Sums of squares for the gap of a 4-state chain with a matrix-product ground state

On an infinite chain with the states |0⟩, |1⟩, |2⟩, |3⟩, Ω has amplitudes ⋯A(s₁)A(s₂)⋯, where
A(0) = [[1,0,0], [0,−1,0], [0,0,1]]
A(1) = [[0,0,1], [1,0,0], [0,1,0]]
A(2) = [[0,1,0], [0,0,1], [1,0,0]]
A(3) = [[1,0,0], [0,1,0], [0,0,−1]]
In H = Σhᵢ, each h = 2P₁ + P₂ + 2P₃ + 3P₄ acts on 2 adjacent sites. The P's project on the spans of these orthogonal vectors (squared norms in brackets):
P₁: φ₁ = |00⟩ − |12⟩ (2); φ₂ = |21⟩ − |33⟩ (2); φ₃ = |00⟩ + |12⟩ − |21⟩ − |33⟩ (4)
P₂: φ₄ = |10⟩ − |31⟩ (2); φ₅ = 2|01⟩ + |10⟩ + 2|13⟩ − 2|22⟩ + |31⟩ (14)
P₃: φ₆ = |02⟩ − |23⟩ (2); φ₇ = |02⟩ − 2|11⟩ + 2|20⟩ + |23⟩ + 2|32⟩ (14)
P₄: φ₈ = |03⟩ − |30⟩ (2)
Bound the bulk gap Δ.

All bounds are rounded outwards (lower ones down, upper ones up). The percentage after “at least” comes from the printed bounds, and is rounded down.

The entries of A(s₁)A(s₂) give the 2-site states that occur in Ω:
(1,1): |00⟩ + |03⟩ + |12⟩ + |21⟩ + |30⟩ + |33⟩
(1,2): |02⟩ + |11⟩ − |20⟩ + |23⟩ + |32⟩
(1,3): |01⟩ + |10⟩ − |13⟩ + |22⟩ + |31⟩
(2,1): −|01⟩ + |10⟩ + |13⟩ + |22⟩ + |31⟩
(2,2): |00⟩ − |03⟩ + |12⟩ + |21⟩ − |30⟩ + |33⟩
(2,3): −|02⟩ + |11⟩ + |20⟩ − |23⟩ + |32⟩
(3,1): |02⟩ + |11⟩ + |20⟩ + |23⟩ − |32⟩
(3,2): |01⟩ − |10⟩ + |13⟩ + |22⟩ − |31⟩
(3,3): |00⟩ − |03⟩ + |12⟩ + |21⟩ − |30⟩ + |33⟩
They span 8 of 16 dimensions. Products of length 3 span all 3×3 matrices and 4 sites have exactly 9 zero-energy states. So on any longer stretch those differ only by their end indices, and Ω is the infinite chain's only one.

The transfer map E(X) = ΣA(s)XA(s)ᵀ is [[2,1,1], [1,2,1], [1,1,2]] on X₁₁,X₂₂,X₃₃ and [[0,1,1], [1,−2,1], [1,1,0]] on X₁₂,X₂₃,X₃₁ (likewise transposed). From (x + 1)²(x − 1)²(x − 4)(x² + x − 4)² = 0 its top eigenvalue is λ = 4, with left eigenvector L = diag(1, 1, 1) and right R = diag(1, 1, 1). The next in modulus is −2.56, so the correlation length is 2.24.

Upper bound. Superpose, with phases zˣ = e^(ikx), the states in which site x has B in place of A, where B(0) = e₁₂ + 3e₂₃, B(1) = −4e₃₃, B(2) = −4e₁₃, B(3) = −3e₂₃ − e₃₁ in matrix units eᵢⱼ. A term of H feels only the copies with B under it, and each φ contributes:
φ | N = ⟨φ|BA + zAB⟩ | weight × tr(N†LNR)/‖φ‖²
φ₁ | (−1+z)e₁₂ + (3+z)e₂₃ + 4e₃₁ | 28 + 4 cos k
φ₂ | −4e₁₂ + (−3−z)e₂₃ + (1−z)e₃₁ | 28 + 4 cos k
φ₃ | (3+z)e₁₂ + (−3−z)e₃₁ | 10 + 6 cos k
φ₄ | (3+z)e₂₂ + (−3−z)e₃₃ | 10 + 6 cos k
φ₅ | (10−2z)e₁₁ + (3+z)e₂₂ + (3+z)e₃₃ | 62/7 − 2 cos k
φ₆ | (−3−z)e₁₃ + (3+z)e₂₁ | 20 + 12 cos k
φ₇ | (−3−z)e₁₃ + (−3−z)e₂₁ + (6+2z)e₃₂ | 60/7 + (36/7) cos k
φ₈ | (1−z)e₁₂ + (1−z)e₃₁ | 6 − 6 cos k
The sum 836/7 + (204/7) cos k, over λ²tr(LR) = 48, is the energy per site: 79/42 at k = π. Copies 0,1,2,3 sites apart overlap by 13/3, −47/24, 155/96, −343/384, and the Fourier sum of all overlaps is the squared norm per site, 50/3. So Δ ≤ 79/700. The single mode Σₓe^(ikx)(Oₓ − ⟨O⟩)Ω with O = |1⟩⟨0| and k = π gives 106/133. Optimizing B on 1, 2, 3 sites (27, 108, 432 parameters, 0.4 s) gives Δ ≤ 0.110, 0.0893, 0.0862 at k = π.

Lower bounds. Let εₘ be the least nonzero level of m consecutive terms with open ends. Terms more than 1 apart commute, so their products are ≥ 0, and ‖h‖ ≤ 3. Squaring the block and adding its translates, as Knabe did, then gives Δ ≥ (mεₘ − 3)/(m − 1), which no length below makes positive. More flexibly, a semidefinite program makes Σᵢⱼhᵢhⱼ/(m − |i − j|) − γΣhᵢ/m + Y⊗1 − 1⊗Y ≥ 0 on the block, where Y acts on the excited states of m − 1 terms, within each class of strings that they connect. Over all translates Y cancels and only distant products are missing, so H² ≥ γH and Δ ≥ γ.
m | largest matrix | εₘ ≥ | unknowns in Y | γ | seconds
2 | 22 | 0.1625 | 13 | fails (≈ −1.2) | 0.02
3 | 86 | 0.1731 | 532 | fails (≈ −0.083) | 0.2
4 | 342 | 0.1640 | – | not run | 0.1

So Δ ≤ 0.0862, and none of these lower bounds is positive. The level ε₄ exceeds Δ by at least 90%. A ring of 7 sites has gap 0.166 (uncertified), but these bounds are for the infinite chain.